A Coulomb centre in an anisotropic trap

(a) A particle in three dimensions has H = p₁² + (4/9)p₂² + (9/4)p₃² − 2/r + x²/16 + y²/16 + z², with ħ = 1 and momenta p₁, p₂, p₃ along x, y, z. Enclose its lowest energy E₀.
(b) As in (a), with H = p₁² + (4/9)p₂² + (9/4)p₃² − 2/r + x²/16 + y²/4 + z².

Bounds are rounded outwards (lower ones down, upper ones up). Gaps and percentages come from the rounded numbers as printed.

(a) Split the coefficient of pᵢ² as sᵢ² + tᵢ². Expanding Σ‖(sᵢ∂ᵢ + κxᵢ/r)ψ‖² ≥ 0 gives Σsᵢ²pᵢ² ≥ (κ/r)Σsᵢ(1 − xᵢ²/r²) − κ², and the last sum is at least that of the two smallest sᵢ, so κ can be set to cancel the Coulomb term. The rest of each kinetic term goes to the trap, as t²p² + w²x² ≥ tw.

All of the kinetic energy: s = (1, 2/3, 3/2) needs κ = 2/(2/3 + 1) = 6/5, so E₀ ≥ −36/25 = −1.44.

One share for all axes: s = (12/13, 8/13, 18/13) leaves t = (5/13, 10/39, 15/26), and needs κ = 2/(8/13 + 12/13) = 13/10, so E₀ ≥ −169/100 + 5/52 + 5/78 + 15/26 = −929/975 > −0.96.

A share for each axis: s = (12/13, 2/3, 9/10) leaves t = (5/13, 0, 6/5), and needs κ = 2/(2/3 + 9/10) = 60/47, so E₀ ≥ −3600/2209 + 5/52 + 6/5 > −0.34.

A radial state sees the averages over the axes, (133/108)(−∇² + V) with V = 81r²/266 − 216/(133r); call the bracket's lowest level ε. Take ψ = (1 + 6r/5)φ with φ = e^(−9r/5), so that ψ′/φ = −54r/25 − 3/5. Averaging over the normalized φ², ⟨rⁿ⁺¹⟩/⟨rⁿ⟩ = 5(n + 3)/18, so ⟨1/r⟩ = 9/5, ⟨r⟩ = 5/6, ⟨r²⟩ = 25/27, ⟨r³⟩ = 625/486 and ⟨r⁴⟩ = 3125/1458. Then
  norm = ⟨36r²/25 + 12r/5 + 1⟩ = 4/3 + 2 + 1 = 13/3
  kinetic = ⟨2916r²/625 + 324r/125 + 9/25⟩ = 108/25 + 54/25 + 9/25 = 171/25
  potential = ⟨1458r⁴/3325 + 486r³/665 + 81r²/266 − 7776r/3325 − 2592/665 − 216/(133r)⟩ = 125/133 + 125/133 + 75/266 − 1296/665 − 2592/665 − 1944/665 = −8789/1330
and ε ≤ (171/25 − 8789/1330)/(13/3) = 4623/86450 < 0.06. Hence, from the unrounded value, E₀ ≤ (133/108)ε ≤ 1541/23400 < 0.07.

So −0.34 ≤ E₀ ≤ 0.07, a gap of 21% of the kinetic energy (1.91). Numerically (uncertified) E₀ ≈ −0.040. On the same scale the lower bounds −1.44, −0.96 and −0.34 miss it by 73%, 48% and 16%, and the upper by 5.8%.

(b) All of the kinetic energy: s = (1, 2/3, 3/2) needs κ = 2/(2/3 + 1) = 6/5, so E₀ ≥ −36/25 = −1.44.

One share for all axes: s = (12/13, 8/13, 18/13) leaves t = (5/13, 10/39, 15/26), and needs κ = 2/(8/13 + 12/13) = 13/10, so E₀ ≥ −169/100 + 5/52 + 5/39 + 15/26 = −1733/1950 > −0.89.

A share for each axis: s = (12/13, 16/25, 9/10) leaves t = (5/13, 14/75, 6/5), and needs κ = 2/(16/25 + 9/10) = 100/77, so E₀ ≥ −10000/5929 + 5/52 + 7/75 + 6/5 > −0.30.

A radial state sees the averages over the axes, (133/108)(−∇² + V) with V = 27r²/76 − 216/(133r); call the bracket's lowest level ε. Take ψ = (1 + 2r)φ with φ = e^(−2r), so that ψ′/φ = −4r. Averaging over the normalized φ², ⟨rⁿ⁺¹⟩/⟨rⁿ⟩ = (n + 3)/4, so ⟨1/r⟩ = 2, ⟨r⟩ = 3/4, ⟨r²⟩ = 3/4, ⟨r³⟩ = 15/16 and ⟨r⁴⟩ = 45/32. Then
  norm = ⟨4r² + 4r + 1⟩ = 3 + 3 + 1 = 7
  kinetic = ⟨16r²⟩ = 12
  potential = ⟨27r⁴/19 + 27r³/19 + 27r²/76 − 864r/133 − 864/133 − 216/(133r)⟩ = 1215/608 + 405/304 + 81/304 − 648/133 − 864/133 − 432/133 = −46899/4256
and ε ≤ (12 − 46899/4256)/7 = 4173/29792 < 0.15. Hence, from the unrounded value, E₀ ≤ (133/108)ε ≤ 1391/8064 < 0.18.

So −0.30 ≤ E₀ ≤ 0.18, a gap of 24% of the kinetic energy (1.99). Numerically (uncertified) E₀ ≈ 0.018. On the same scale the lower bounds −1.44, −0.89 and −0.30 miss it by 73%, 46% and 16%, and the upper by 8.1%.